A particle in a polyomino of 21 squares

· · · A B · ·
· C D E F · ·
G H I J K · ·
L M N O P Q R
· · S T · U ·

A to U are unit squares. Bound the lowest eigenvalue λ of the continuum −∇² in the lettered region, with ψ = 0 on its walls. Where is the coarse lower bound's slack?

Bounds are rounded outwards (lower ones down, upper ones up). Gaps come from the printed bounds.

Enlarging the region lowers λ, so the enclosing 7×5 box gives λ ≥ π²(1/49 + 1/25) ≥ 0.5962. Rounding it into a disc of the same area 21 also lowers it (Faber–Krahn), so λ ≥ 2.4048²π/21 ≥ 0.8651. Along a wall-to-wall chord of length ℓ, the kinetic energy is at least π²/ℓ² per unit probability. Summed over the axis-parallel chords through a point, 1/ℓ² is 1/49 + 1/25 = 74/1225 in O; 1/25 + 1/25 = 2/25 in J; 1/49 + 1/16 = 65/784 in N and P; 1/25 + 1/16 = 41/400 in E, I and K; 1/16 + 1/16 = 1/8 in D and F; 1/49 + 1/9 = 58/441 in M; and no less in A, B, C, G, H, L, Q, R, S, T and U. So λ ≥ 74π²/1225 ≥ 0.5962.

The inscribed 4×3 rectangle CDEFHIJKMNOP gives λ ≤ 25π²/144 ≤ 1.714. A better trial state mixes the normalized ground states of four rectangles, each extended by zero: u₁ on CDEFHIJKMNOP (4×3, level 1.714), u₂ on GHIJKLMNOP (5×2, level 2.863), u₃ on ABEFJKOP (2×4, level 3.085) and u₄ on DEIJNOST (2×4, level 3.085). Where they overlap, (∫uᵢuⱼ, ∫∇uᵢ·∇uⱼ) is (0.753, 1.13) for u₁u₂; (0.534, 0.660) for u₁u₃; (0.756, 0.934) for u₁u₄; (0.273, 0.277) for u₂u₃; (0.626, 0.634) for u₂u₄; (0.240, −0.533) for u₃u₄. These are rounded to the safe side, and ψ = 5u₁ + u₂ + 2u₃ + 2u₄ has ∫ψ² ≥ 72.846 and ∫|∇ψ|² ≤ 112.953, so λ ≤ 1.551.

Hersch's method gives each shared edge its own number p, and adds p∫ψ² over that edge to the energy on one side and −p∫ψ² on the other, which changes nothing in total. Each square then separates into intervals with these Robin coefficients at their ends (∞ at walls), and λ is at least the lowest square's level. The table gives each interval's two coefficients and its ground state, with rounded constants and coordinates measured within the square, and adds up the exact levels, each rounded down.

square | x ends: ground state | y ends: ground state | level ≥
A | (∞, 0.63): sin(1.89x) | (−1.68, ∞): sinh(1.53(1−y)) | 3.580 − 2.339 = 1.241
B | (−0.63, ∞): sin(1.02(1−x)) | (−0.93, ∞): sin(0.455(1−y)) | 1.031 + 0.207 = 1.238
C | (∞, −0.55): sin(1.11x) | (−1, ∞): (1−y) | 1.234
D | (0.55, −0.32): sin(0.224x + 0.39) | (−0.57, ∞): sin(1.09(1−y)) | 0.050 + 1.184 = 1.234
E | (0.32, 0.65): cos(0.936x − 0.33) | (−0.43, 1.68): sin(0.608(1−y) + 0.35) | 0.876 + 0.369 = 1.245
F | (−0.65, ∞): sin(0.990(1−x)) | (−0.32, 0.93): sin(0.509(1−y) + 0.50) | 0.979 + 0.258 = 1.237
G | (∞, −1.62): sinh(1.45x) | (0.48, ∞): sin(1.83(1−y)) | −2.107 + 3.340 = 1.233
H | (1.62, −0.54): sin(0.388x + 0.24) | (0.29, 1): cos(1.04y − 0.27) | 0.150 + 1.078 = 1.228
I | (0.54, 0.01): cos(0.683x − 0.67) | (0.27, 0.57): cos(0.876y − 0.30) | 0.466 + 0.767 = 1.233
J | (−0.01, 0.71): cos(0.747x + 0.013) | (0.29, 0.43): cos(0.822y − 0.34) | 0.557 + 0.674 = 1.231
K | (−0.71, ∞): sin(0.906(1−x)) | (0.12, 0.32): cos(0.645y − 0.18) | 0.821 + 0.415 = 1.236
L | (∞, −1.05): sinh(0.389x) | (∞, −0.48): sin(1.19y) | −0.152 + 1.407 = 1.255
M | (1.05, −0.83): sinh(0.780x + 0.96) | (∞, −0.29): sin(1.36y) | −0.609 + 1.851 = 1.242
N | (0.83, 0.04): cos(0.832x − 0.78) | (1.41, −0.27): sin(0.738y + 0.48) | 0.692 + 0.544 = 1.236
O | (−0.04, 1.1): cos(0.861x + 0.046) | (1.35, −0.29): sin(0.700y + 0.48) | 0.740 + 0.489 = 1.229
P | (−1.1, 2.19): sinh(0.992(1−x) + 0.49) | (∞, −0.12): sin(1.49y) | −0.984 + 2.221 = 1.237
Q | (−2.19, 2.95): sinh(2.18(1−x) + 0.95) | (2.95, ∞): sin(2.45(1−y)) | −4.760 + 5.996 = 1.236
R | (−2.95, ∞): sinh(2.93(1−x)) | (∞, ∞): sin(πy) | −8.605 + 9.869 = 1.264
S | (∞, 0.05): sin(1.60x) | (∞, −1.41): sinh(1.16y) | 2.566 − 1.336 = 1.230
T | (−0.05, ∞): sin(1.54(1−x)) | (∞, −1.35): sinh(1.06y) | 2.366 − 1.127 = 1.239
U | (∞, ∞): sin(πx) | (∞, −2.95): sinh(2.93y) | 9.869 − 8.605 = 1.264

Hence λ ≥ 1.228, set by H. Subdividing tightens this. Each row below uses the optimal p on its grid for the lower bound, and Rayleigh–Ritz with piecewise biquadratic functions for the upper one. Graded parts grow as 1:3:5:… from both ends.

parts per side | numbers p | functions | lower | upper | gap/upper | time
1 | 29 | 59 | 1.235 | 1.331 | 7.2% | 7 ms
2 equal | 142 | 285 | 1.271 | 1.321 | 3.8% | 20 ms
4 equal | 620 | 1241 | 1.293 | 1.317 | 1.8% | 50 ms
8 equal | 2584 | 5169 | 1.304 | 1.315 | 0.84% | 0.2 s
8 graded | 2584 | 5169 | 1.3085 | 1.3139 | 0.41% | 0.2 s
16 graded | 10544 | 21089 | 1.3122 | 1.3138 | 0.12% | 1.2 s

The certificate's 1.228 closes 81% of the gap between Faber–Krahn's 0.8651 and the upper bound 1.3138.

With undivided squares, the best p makes all 21 levels equal, and their Lagrange multipliers act as probabilities. On the best trial state the 21 inequalities have a total slack of 1.3138 − 1.235 ≈ 0.079. The shares, uncertified, are:

square | multiplier | trial probability | slack
I | 19.1% | 20.1% | 0.6%
J | 18.2% | 19.4% | 0.6%
N | 12.0% | 11.7% | 21.8%
O | 10.9% | 10.8% | 17.7%
E | 8.4% | 8.2% | 20.5%
H | 7.2% | 6.9% | 10.8%
D | 5.8% | 5.9% | 3.0%
K | 4.3% | 4.4% | 1.1%
M | 3.4% | 3.2% | 2.9%
F | 2.4% | 2.4% | 0.5%
P | 2.1% | 1.9% | 6.8%
C | 1.4% | 1.5% | 1.7%
S | 1.3% | 1.0% | 3.1%
T | 1.3% | 1.0% | 2.7%
A | 0.7% | 0.5% | 2.9%
G | 0.6% | 0.5% | 1.6%
Q | 0.1% | <0.1% | 1.3%
the other four together | 0.8% | 0.6% | 0.4%